The one-dimensional soft-Coulomb model of [Be–He]²⁺

Four electrons on a continuous line repel by w(r) = 1/√(r² + 2.25), in atomic units. Fixed nuclei of charges 4 and 2 at x = −0.5 and 0.5 attract each with v(x) = −4/√((x + 0.5)² + 2.25) − 2/√((x − 0.5)² + 2.25). E is the lowest singlet, and E′ the second singlet. Nuclear repulsion is not included.

Bounds, including those on v and orbital energies, are rounded outwards (lower ones down, upper ones up). Gaps come from the printed numbers.

Cutting the line at ±13 with Neumann conditions can only lower E, and v ≥ −0.465 outside. With one, two, three or four electrons out there, their repulsion dropped and the rest bounded as below, the energy is at least −7.676 − 0.465 = −8.141, −6.104 − 2 × 0.465 = −7.034, −3.335 − 3 × 0.465 = −4.730 or −4 × 0.465 = −1.860. So a lower bound for |x| < 13 holds on the whole line, up to −8.141.

At the nuclei, v(−0.5) = −8/3 − 2/√3.25 = −3.776 and v(0.5) = −4/√3.25 − 4/3 = −3.552. Inside the cuts, orbitals 1 to 6 have energies of at least −3.335, −2.483, −1.863, −1.428, −1.119, −0.897. Dropping w gives E ≥ −2 × 3.335 − 2 × 2.483 = −11.636.

A preliminary trial state gives E ≤ −8.8. Bazley's inequality w ≥ P[P(w + c)⁻¹P]⁻¹P − c holds for any projection P and shift c > 0. If P keeps the orbital products with energy under the cutoff −8.8 + 6c, all others stay at or above −8.8, and a finite matrix gives the bound. Projected singly, the pairs in the orbitals (1,1,2,2), even or odd under exchange, would trade means for harmonic means:
pair | number | ⟨w⟩ | 1/⟨1/(w + 0.15)⟩ − 0.15
(1,1) even | 1 | 0.572 | 0.558
(1,2) odd | 3 | 0.496 − 0.056 ≈ 0.440 | 0.423
(1,2) even | 1 | 0.496 + 0.056 ≈ 0.552 | 0.534
(2,2) even | 1 | 0.469 | 0.431
First order is about −11.636 + 0.572 + 3 × 0.440 + 0.552 + 0.469 ≈ −8.723. The cutoff −7.9 keeps 107 singlets and gives −8.811. The best trial state's main configurations in the first eight orbitals have these uncertified weights.
orbitals | energy | in that matrix's lowest state | in the best trial state
(1,1,2,2) | −2 × 3.335 − 2 × 2.483 = −11.636 | 0.9112 | 0.9099
(1,1,2,4) | −2 × 3.335 − 2.483 − 1.428 = −10.581 | 0.0634 | 0.0641
(1,2,2,3) | −3.335 − 2 × 2.483 − 1.863 = −10.164 | 0.0174 | 0.0178
(1,1,3,3) | −2 × 3.335 − 2 × 1.863 = −10.396 | 0.0069 | 0.0069
(1,1,2,6) | −2 × 3.335 − 2.483 − 0.897 = −10.050 | 0.0004 | 0.0004
(1,1,4,4) | −2 × 3.335 − 2 × 1.428 = −9.526 | 0.0002 | 0.0003
all others | – | 0.0005 | 0.0006

Rayleigh–Ritz with walls at ±13 gives upper bounds, and gaps are relative to w's effect, 2.83.
c | cutoff | Neumann states | lower | upper | gap | time
0.15 | −7.9 | 107 | −8.8109 | −8.8079 | 0.11% | 0.15 s
0.3 | −7 | 268 | −8.8093 | −8.8081 | 0.042% | 0.26 s
0.5 | −5.8 | 742 | −8.80857 | −8.80821 | 0.013% | 0.63 s
So −8.80857 ≤ E ≤ −8.80821. Removing electrons in turn (the least spin is lowest, by Lieb–Mattis) leaves [Be–He]³⁺ in [−7.67505, −7.67496], costing 1.13316 to 1.13361, then [Be–He]⁴⁺ in [−6.10313, −6.10312], costing 1.57183 to 1.57193, then [Be–He]⁵⁺ in [−3.33490, −3.33489], costing 2.76822 to 2.76824.

The same method encloses the other state.
state | bound without w (inside the cuts) | main orbitals and weight | lower | upper | minus E
second singlet | −11.016 | (1,1,2,3), 77% | −8.33035 | −8.33003 | [0.47786, 0.47854]

Moving the two nuclei gives:
distance | nuclear repulsion | that plus E | E′ − E
0.5 | 8w(0.5) = 5.0596 | [−3.87903, −3.87864] | [0.47818, 0.47978]
1 | 8w(1) = 4.437602 | [−4.37097, −4.37060] | [0.47786, 0.47854]
1.5 | 8w(1.5) = 3.7712 | [−4.84294, −4.84196] | [0.47185, 0.47372]
2.5 | 8w(2.5) = 2.7440 | [−5.38328, −5.38254] | [0.43390, 0.43536]
The total falls at each step outwards.